Thermal correlation of the spin-½ XXZ model on the sawtooth chain at T = 25

The infinite sawtooth chain has sites A and B in each cell (x). The bonds are A–A(1), A–B, A–B(−1) and their translates, where a bare letter means cell 0. Each site has Pauli matrices X, Y, Z, and H is the sum of XᵢXⱼ + YᵢYⱼ + 4 ZᵢZⱼ over bonds. Bound ⟨Z₁Z₂⟩, where spin 1 is on A and spin 2 is on A(1), in any equilibrium state at temperature T = 25 that has all of H's symmetries.

Bounds are rounded outwards (lower ones down, upper ones up), unless marked "about". Gaps come from the printed numbers.

In equilibrium no local operator a can lower the free energy, which gives the energy–entropy balance ⟨a†[H,a]⟩/T ≥ ⟨a†a⟩ ln(⟨a†a⟩/⟨aa†⟩). The right side is convex, and so at least its tangent (1 + t)⟨a†a⟩ − c⟨aa†⟩ whenever c ≥ eᵗ.

Number the nearby sites 3 = A(−1), 4 = B, 5 = B(−1), 6 = A(2), 7 = B(1). Then [H, X₁] = −2iZ₁Y₂ − 2iZ₁Y₃ + 8iY₁Z₂ + 8iY₁Z₃ − 2iZ₁Y₄ + 8iY₁Z₄ − 2iZ₁Y₅ + 8iY₁Z₅ and [H, Z₁] = −2iY₁X₂ − 2iY₁X₃ + 2iX₁Y₂ + 2iX₁Y₃ − 2iY₁X₄ + 2iX₁Y₄ − 2iY₁X₅ + 2iX₁Y₅, and so on. Symmetry, with complex conjugation, reduces the averages needed below to m₁ = ⟨Z₁Z₂⟩, m₂ = ⟨X₁X₂⟩, m₃ = ⟨X₁X₄⟩, m₄ = ⟨Z₁Z₄⟩, m₅ = ⟨Z₂Z₃⟩, m₆ = ⟨Z₂Z₅⟩, m₇ = ⟨X₂X₃⟩ and m₈ = ⟨X₂X₅⟩. Each inequality is scaled to whole numbers.

For a lower bound:
a = X₁X₂ − Y₁Y₂ has ⟨a†a⟩ = 2 + 2m₁, ⟨aa†⟩ = 2 + 2m₁ and ⟨a†[H,a]⟩ = −32m₁ − 8m₂ − 16m₃ − 96m₄ − 32m₅ − 32m₆, and with t = 0, c = 1 gives −4m₁ − m₂ − 2m₃ − 12m₄ − 4m₅ − 4m₆ ≥ 0.
a = X₂ + X₁ + iY₁Z₂ + iZ₁Y₂ has ⟨a†a⟩ = 4 − 4m₁ + 8m₂, ⟨aa†⟩ = 4 + 4m₁ and ⟨a†[H,a]⟩ = 24 − 56m₁ + 32m₂ − 48m₃ − 32m₄ + 32m₅ + 32m₆ − 16m₇ − 16m₈, and with t = 1, c = 11/4 gives 99 + 419m₁ − 368m₂ − 48m₃ − 32m₄ + 32m₅ + 32m₆ − 16m₇ − 16m₈ ≥ 0.
a = X₂ − X₁ − iY₁Z₂ + iZ₁Y₂ has ⟨a†a⟩ = 4 − 4m₁ − 8m₂, ⟨aa†⟩ = 4 + 4m₁ and ⟨a†[H,a]⟩ = 40 − 72m₁ − 96m₂ − 16m₃ − 32m₄ + 32m₅ + 32m₆ + 16m₇ + 16m₈, and with t = 1, c = 11/4 gives 115 + 403m₁ + 304m₂ − 16m₃ − 32m₄ + 32m₅ + 32m₆ + 16m₇ + 16m₈ ≥ 0.
The positive operator (1 + Z₂Z₄)(1 + Z₁Z₄) gives 1 + m₁ + 2m₄ ≥ 0.
The positive operator (1 + X₂X₄)(1 + X₁X₄) gives 1 + m₂ + 2m₃ ≥ 0.
Added with weights 130, 8, 9, 1041, 384, these make 3252 + 7500m₁ + 46m₂ − 20m₃ − 22m₄ + 24m₅ + 24m₆ + 16m₇ + 16m₈ ≥ 0. As no m exceeds 1 in size, m₁ ≥ −57/125, about −0.456.

For an upper bound:
a = X₁X₂ + Y₁Y₂ has ⟨a†a⟩ = 2 − 2m₁, ⟨aa†⟩ = 2 − 2m₁ and ⟨a†[H,a]⟩ = −32m₁ − 8m₂ − 16m₃ − 32m₄ + 32m₅ + 32m₆, and with t = 0, c = 1 gives −4m₁ − m₂ − 2m₃ − 4m₄ + 4m₅ + 4m₆ ≥ 0.
a = X₂ − X₁ + iY₁Z₂ − iZ₁Y₂ has ⟨a†a⟩ = 4 + 4m₁, ⟨aa†⟩ = 4 − 4m₁ − 8m₂ and ⟨a†[H,a]⟩ = −40 − 72m₁ − 16m₂ − 32m₃ − 96m₄ − 32m₅ − 32m₆, and with t = 1/4, c = 9/7 gives −255 − 2279m₁ − 1912m₂ − 224m₃ − 672m₄ − 224m₅ − 224m₆ ≥ 0.
a = X₂ + X₁ − iY₁Z₂ − iZ₁Y₂ has ⟨a†a⟩ = 4 + 4m₁, ⟨aa†⟩ = 4 − 4m₁ + 8m₂ and ⟨a†[H,a]⟩ = −24 − 56m₁ − 16m₂ − 32m₃ − 96m₄ − 32m₅ − 32m₆, and with t = 1/2, c = 5/3 gives −11 − 559m₁ + 476m₂ − 48m₃ − 144m₄ − 48m₅ − 48m₆ ≥ 0.
The positive operator (1 + Z₂Z₄)(1 + Z₁Z₄) gives 1 + m₁ + 2m₄ ≥ 0.
The positive operator (1 + X₂X₄)(1 + X₁X₄) gives 1 + m₂ + 2m₃ ≥ 0.
Added with weights 296, 3, 11, 2370, 889, these make 2373 − 11800m₁ + 93m₂ − 14m₃ − 44m₄ − 16m₅ − 16m₆ ≥ 0. As no m exceeds 1 in size, m₁ ≤ 639/2950, about 0.217.

Imposing this for every a on k connected sites, at 12 equally spaced t up to ±0.6875, with stationarity and positive density matrices on k + 1 sites, is a semidefinite program. Gaps are relative to the size of a 14-site cluster's uncertified −0.13.
k | shapes of k sites | unknown averages | m₁ ≥ | m₁ ≤ | gap | time
1 | 2 | 4 | −1.000 | 1.000 | 1538% | 0.09 s
2 | 2 | 10 | −0.321 | −0.010 | 239% | 0.2 s
3 | 4 | 67 | −0.203 | −0.080 | 95% | 4 s

At k = 3, the range is [−1.000, 1.000] without the balance inequalities, [−0.326, −0.068] with only the negative t, [−0.204, −0.068] with only the positive t, and [−0.208, −0.078] with four t up to ±0.5625. Leaving out stationarity changes neither end by as much as 0.001. At other temperatures, with the t spaced to suit, it is [−0.043, −0.034] at T = 100, [−0.091, −0.058] at T = 50, [−0.446, −0.049] at T = 25/2 and [−0.754, 0.090] at T = 25/4.